A wire network of five cells at flux 1/10 per square

· 1 2 ·
· 3 4 4
5 5 · ·

Equal digits mark the unit squares of one cell, and thin wires follow the cells' outlines. With f = 1/10 flux quanta per square, bound the lowest eigenvalue λ of (−i d/ds − a)², where a is the vector potential along a wire and junctions are Kirchhoff. In a superconductor, λ sets the Little–Parks shift of Tc.

Bounds are rounded outwards (lower ones down, upper ones up). Percentages come from the printed bounds.

From the picture's lower left corner, the junctions are at A(2, 3), B(1, 2), C(2, 2), D(3, 2), E(1, 1), F(2, 1). A ring of length P whose flux is δ from an integer costs at least (2πδ/P)². Share out each wire's kinetic energy among rings:

cells enclosed | wires | P | flux | level | share | share×level ≥
5 | EF EF′ | 6 | 1/5 | π²/225 | 1/2 | 0.0219
1, 2 | AB AD BC CD | 6 | 1/5 | π²/225 | 1/2 | 0.0219
2, 4 | AC AD CF DF | 8 | 3/10 | 9π²/1600 | 1/2 | 0.0277
3, 5 | BC BE CF EF′ | 8 | 3/10 | 9π²/1600 | 1/2 | 0.0277
1, 3, 4 | AB AC BE CD DF EF | 10 | 2/5 | 4π²/625 | 1/2 | 0.0315

No wire's shares may exceed 1 in all, and each wire collects share×level from every ring through it. The phase θ is for later.

wire | cells beside it | ℓ | θ = 2πf∫x dy | share used | cost per probability
AB | 1 | 2 | −π/5 | 1 | 0.0219 + 0.0315 = 0.0534
AC | 1, 2 | 1 | −2π/5 | 1 | 0.0277 + 0.0315 = 0.0592
AD | 2 | 2 | −3π/5 | 1 | 0.0219 + 0.0277 = 0.0496
BC | 1, 3 | 1 | 0 | 1 | 0.0219 + 0.0277 = 0.0496
BE | 3 | 1 | −π/5 | 1 | 0.0277 + 0.0315 = 0.0592
CD | 2, 4 | 1 | 0 | 1 | 0.0219 + 0.0315 = 0.0534
CF | 3, 4 | 1 | −2π/5 | 1 | 0.0277 + 0.0277 = 0.0554
DF | 4 | 4 | −4π/5 | 1 | 0.0277 + 0.0315 = 0.0592
EF | 3, 5 | 1 | 0 | 1 | 0.0219 + 0.0315 = 0.0534
EF′ | 5 | 5 | 2π/5 | 1 | 0.0219 + 0.0277 = 0.0496

The cheapest wire bounds the whole, so λ ≥ 0.0496, set by AD, BC and EF′. From above, London's trial state has constant modulus. If its phase winds (0, 0, 0, 0, 0) times around the cells, its loop currents 2πj obey Kirchhoff's equations, with lengths as resistances and winding − flux as the source:

4j₁ − j₂ − j₃ = −1/10
−j₁ + 4j₂ − j₄ = −1/10
−j₁ + 4j₃ − j₄ − j₅ = −1/10
−j₂ − j₃ + 6j₄ = −1/5
−j₃ + 6j₅ = −1/5

Thus j ≈ (−0.0534522, −0.0514384, −0.0623705, −0.0523015, −0.0437284), and Σj×(right side) ≈ 0.0359321. Times 4π², over the total length 19, this gives λ ≤ 0.07467. The windings (0, 0, 0, 1, 0) give the next-lowest value, 0.2411.

Solving on each wire gives an exact count. The levels below k² number Σ⌊kℓ/π⌋ plus the negative pivots of the Hermitian matrix with diagonal Σ cot kℓ and off-diagonals −Σexp(iθ)/sin kℓ.

Here every kℓ is below π, so only the pivots count.

k | pivots, A to F | count
0.2715 | 6.91, 8.30, 9.79, 2.86, 4.80, 0.00036 | 0
0.2716 | 6.90, 8.30, 9.78, 2.85, 4.80, −0.0033 | 1

The count gives 0.073712 ≤ λ ≤ 0.073767. The rings reach 67% of that upper bound, and London's exceeds it by 1.2%.

The three methods at this and other fields:

flux f | rings' bound, best shares | λ | London's bound | windings
1/12 | 0.0365 | 0.0514 to 0.0515 | 0.0519 | (0, 0, 0, 0, 0)
1/10 | 0.0526 | 0.073712 to 0.073767 | 0.0747 | (0, 0, 0, 0, 0)
1/6 | 0.102 | 0.194 to 0.195 | 0.208 | (0, 0, 0, 0, 0)
1/4 | 0.162 | 0.240 to 0.241 | 0.255 | (0, 0, 0, 1, 1)
1/3 | 0.0912 | 0.187 to 0.188 | 0.285 | (0, 0, 0, 1, 1)
5/12 | 0.0482 | 0.139 to 0.140 | 0.267 | (1, 0, 0, 1, 1)
1/2 | 0.0925 | 0.134 to 0.135 | 0.320 | (0, 1, 1, 1, 1)